Sums of squares for the gap of a qutrit chain with a matrix-product ground state

On an infinite chain with the states |0⟩, |1⟩, |2⟩, Ω has amplitudes ⋯A(s₁)A(s₂)⋯, where
A(0) = [[0,1,0], [0,0,1], [0,0,0]]
A(1) = [[1,0,0], [0,−2,0], [0,0,−1]]
A(2) = [[0,0,0], [3,0,0], [0,3,0]]
In H = Σhᵢ, each h projects 3 adjacent sites on the kernel of their density matrix in Ω. Bound the bulk gap Δ.

All bounds are rounded outwards (lower ones down, upper ones up). The percentage width comes from the printed bounds, as does the percentage after “at least”, which is rounded down.

The entries of A(s₁)A(s₂)A(s₃) give the 3-site states that occur in Ω:
(1,1): −6|012⟩ + 3|021⟩ + 3|102⟩ + |111⟩
(1,2): 3|002⟩ + 4|011⟩ + 3|020⟩ − 2|101⟩ + |110⟩
(1,3): −|001⟩ − 2|010⟩ + |100⟩
(2,1): 9|022⟩ + 12|112⟩ − 6|121⟩ + 9|202⟩ + 3|211⟩
(2,2): −3|012⟩ − 6|021⟩ − 6|102⟩ − 8|111⟩ − 6|120⟩ − 6|201⟩ + 3|210⟩
(2,3): |011⟩ + 3|020⟩ + 2|101⟩ + 4|110⟩ + 3|200⟩
(3,1): −9|122⟩ − 18|212⟩ + 9|221⟩
(3,2): 3|112⟩ + 6|121⟩ + 9|202⟩ + 12|211⟩ + 9|220⟩
(3,3): −|111⟩ − 3|120⟩ − 3|201⟩ − 6|210⟩
They span 9 of 27 dimensions. Products of length 2 span all 3×3 matrices and 3 sites have exactly 9 zero-energy states. So on any longer stretch those differ only by their end indices, and Ω is the infinite chain's only one. The range of h, split into the parts P that it does not mix, is the orthogonal complement, spanned by these orthogonal vectors (squared norms in brackets):
P₁: φ₁ = |000⟩ (1)
P₂: φ₂ = |222⟩ (1)
P₃: φ₃ = |001⟩ + |100⟩ (2); φ₄ = |001⟩ − |010⟩ − |100⟩ (3)
P₄: φ₅ = |002⟩ − |020⟩ + |200⟩ (3); φ₆ = |002⟩ − |011⟩ + |110⟩ − |200⟩ (4); φ₇ = |002⟩ + |011⟩ + 3|101⟩ − |110⟩ − |200⟩ (13); φ₈ = 5|002⟩ − 9|011⟩ + 10|020⟩ − 9|110⟩ + 5|200⟩ (312)
P₅: φ₉ = |021⟩ − |102⟩ (2); φ₁₀ = |120⟩ − |201⟩ (2); φ₁₁ = |012⟩ + |021⟩ + |102⟩ − |120⟩ − |201⟩ + |210⟩ (6); φ₁₂ = 4|012⟩ + 9|021⟩ + 9|102⟩ − 30|111⟩ + 9|120⟩ + 9|201⟩ − 4|210⟩ (1256)
P₆: φ₁₃ = |022⟩ − |202⟩ + |220⟩ (3); φ₁₄ = |022⟩ − |112⟩ + |211⟩ − |220⟩ (4); φ₁₅ = |022⟩ + |112⟩ + 3|121⟩ − |211⟩ − |220⟩ (13); φ₁₆ = 5|022⟩ − 9|112⟩ + 10|202⟩ − 9|211⟩ + 5|220⟩ (312)
P₇: φ₁₇ = |122⟩ + |221⟩ (2); φ₁₈ = |122⟩ − |212⟩ − |221⟩ (3)

The transfer map E(X) = ΣA(s)XA(s)ᵀ is [[1,1,0], [9,4,1], [0,9,1]] on X₁₁,X₂₂,X₃₃, [[−2,1], [9,2]] on X₁₂,X₂₃ (likewise transposed) and −1 on X₁₃ (likewise transposed). From (x + 2)(x + 1)²(x − 1)(x − 7)(x² − 13)² = 0 its top eigenvalue is λ = 7, with left eigenvector L = diag(9, 6, 1) and right R = diag(1, 6, 9). The next in modulus is 3.61, so the correlation length is 1.51.

Upper bound. Superpose, with phases zˣ = e^(ikx), the states in which site x has B in place of A, where B(0) = 3e₂₂, B(1) = e₂₁ − 2e₃₂, B(2) = 0 in matrix units eᵢⱼ. A term of H feels only the copies with B under it, and each φ with N ≠ 0 contributes:
φ | N = ⟨φ|BAA + zABA + z²AAB⟩ | tr(N†LNR)/‖φ‖²
φ₁ | 3ze₁₃ | 729
φ₃ | (−6z+z²)e₁₂ + (−2−6z)e₂₃ | 2079 + 324 cos k
φ₄ | (−7z+z²)e₁₂ + (2+8z)e₂₃ | 2124 + 324 cos k
φ₅ | 9ze₁₁ + 9ze₃₃ | 486
φ₆ | (8z+2z²)e₁₁ + (−2−6z+z²)e₂₂ + (4−7z)e₃₃ | 2673/4 + 54 cos k − 36 cos 2k
φ₇ | (10z+z²)e₁₁ + (14+42z−7z²)e₂₂ + (2−11z)e₃₃ | 74358/13 + (20952/13) cos k − (7056/13) cos 2k
φ₈ | (36z+18z²)e₁₁ + (18−18z+9z²)e₂₂ + (−36+27z)e₃₃ | 19683/104 − (1701/13) cos k + (486/13) cos 2k
φ₉ | (6+18z+3z²)e₂₁ + 6e₃₂ | 1215 + 972 cos k + 108 cos 2k
φ₁₀ | −3z²e₂₁ + (−6+18z−3z²)e₃₂ | 1134 − 972 cos k + 108 cos 2k
φ₁₁ | (−6−24z)e₂₁ + (21z−3z²)e₃₂ | 1062 + 162 cos k
φ₁₂ | (6−126z−66z²)e₂₁ + (132−54z−3z²)e₃₂ | 194.0 + (891/157) cos k − (1188/157) cos 2k
φ₁₃ | −27ze₃₁ | 243
φ₁₄ | (−12−3z−6z²)e₃₁ | 189/4 + 27 cos k + 36 cos 2k
φ₁₅ | (−6+3z−3z²)e₃₁ | 54/13 − (54/13) cos k + (36/13) cos 2k
φ₁₆ | (−108+189z+54z²)e₃₁ | 16767/104 − (1701/26) cos k − (486/13) cos 2k
The sum 16056 + 2308 cos k − (52056/157) cos 2k, over λ³tr(LR) = 18522, is the energy per site: 0.9736 at k = 0. Copies 0,1,2,3 sites apart overlap by 59/63, 2/21, 758/3087, 26/1029, and the Fourier sum of all overlaps is the squared norm per site, 151/81. So Δ ≤ 0.523. The single mode Σₓe^(ikx)(Oₓ − ⟨O⟩)Ω with O = |0⟩⟨1| and k = 0 gives 0.787. Optimizing B on 1, 2, 3, 4 sites (18, 54, 162, 486 parameters, 2 s) gives Δ ≤ 0.522, 0.521, 0.520, 0.520 at k = 0.

A short certificate, checked exactly, is M = 0.5{h₁,h₂} + 0.5{h₂,h₃} + {h₁,h₃} + ΣᵢΣ_P aᵢ(P) Pᵢ ≥ 0, where h = ΣP:
P | a₁, a₂, a₃ | 1 − Σa
P₁, P₂ | 0.6, −0.6, 0.65 | 0.35
P₃, P₇ | 0.25, 0.1, 0.3 | 0.35
P₄, P₆ | 0.2, 0.23, 0.22 | 0.35
P₅ | 0.4, −0.15, 0.4 | 0.35
The anticommutators have total weight 1 at each distance up to 2, as in H², and farther terms commute and have products ≥ 0. So the translates of M add up to at most H² − 0.35H, and Δ ≥ 0.35.

Lower bounds. Let εₘ be the least nonzero level of m consecutive terms with open ends. Terms more than 2 apart commute, so their products are ≥ 0, and ‖h‖ ≤ 1. Squaring the block and adding its translates, as Knabe did, then gives Δ ≥ (mεₘ − 2²)/(m − 2), which no length below makes positive. More flexibly, a semidefinite program makes Σᵢⱼhᵢhⱼ/(m − |i − j|) − γΣhᵢ/m + Y⊗1 − 1⊗Y ≥ 0 on the block, where Y acts on the excited states of m − 1 terms, within each class of strings that they connect. Over all translates Y cancels and only distant products are missing, so H² ≥ γH and Δ ≥ γ.
m | largest matrix | εₘ ≥ | unknowns in Y | γ | seconds
3 | 51 | 0.6546 | 458 | 0.478 | 0.2
4 | 141 | 0.6130 | 4210 | 0.508 | 19
5 | 393 | 0.6070 | – | not run | 0.5

What mattered at m = 3. Each version of that inequality is limited by a worst block state (uncertified), whose products at distance 0, 1, … add up to about the best γ, in units of its energy. With Y = 0 it has 49, 2, 49% of its energy on successive terms (averaged over degenerate states), whereas Y forces equal shares.
version | % of its energy in the leading parts of h | products by distance | γ
Y = 0 | P₃: 21, P₅: 21, P₇: 21, P₄: 11, the rest: 26 | 1.0000, −0.0044, −0.9231 | 0.0725
full | P₄: 24, P₆: 24, P₅: 20, P₃: 14, the rest: 18 | 1.000, 0.036, −0.558 | 0.478
The best trial state puts 2, 2, 14, 23, 22, 23, 14% of its energy in P₁, P₂, P₃, P₄, P₅, P₆, P₇ (averaged over 2 degenerate ones).

So 0.508 ≤ Δ ≤ 0.520, a width of 2.3% of the upper bound. The level ε₅ exceeds Δ by at least 16%. A ring of 9 sites has gap 0.519 (uncertified).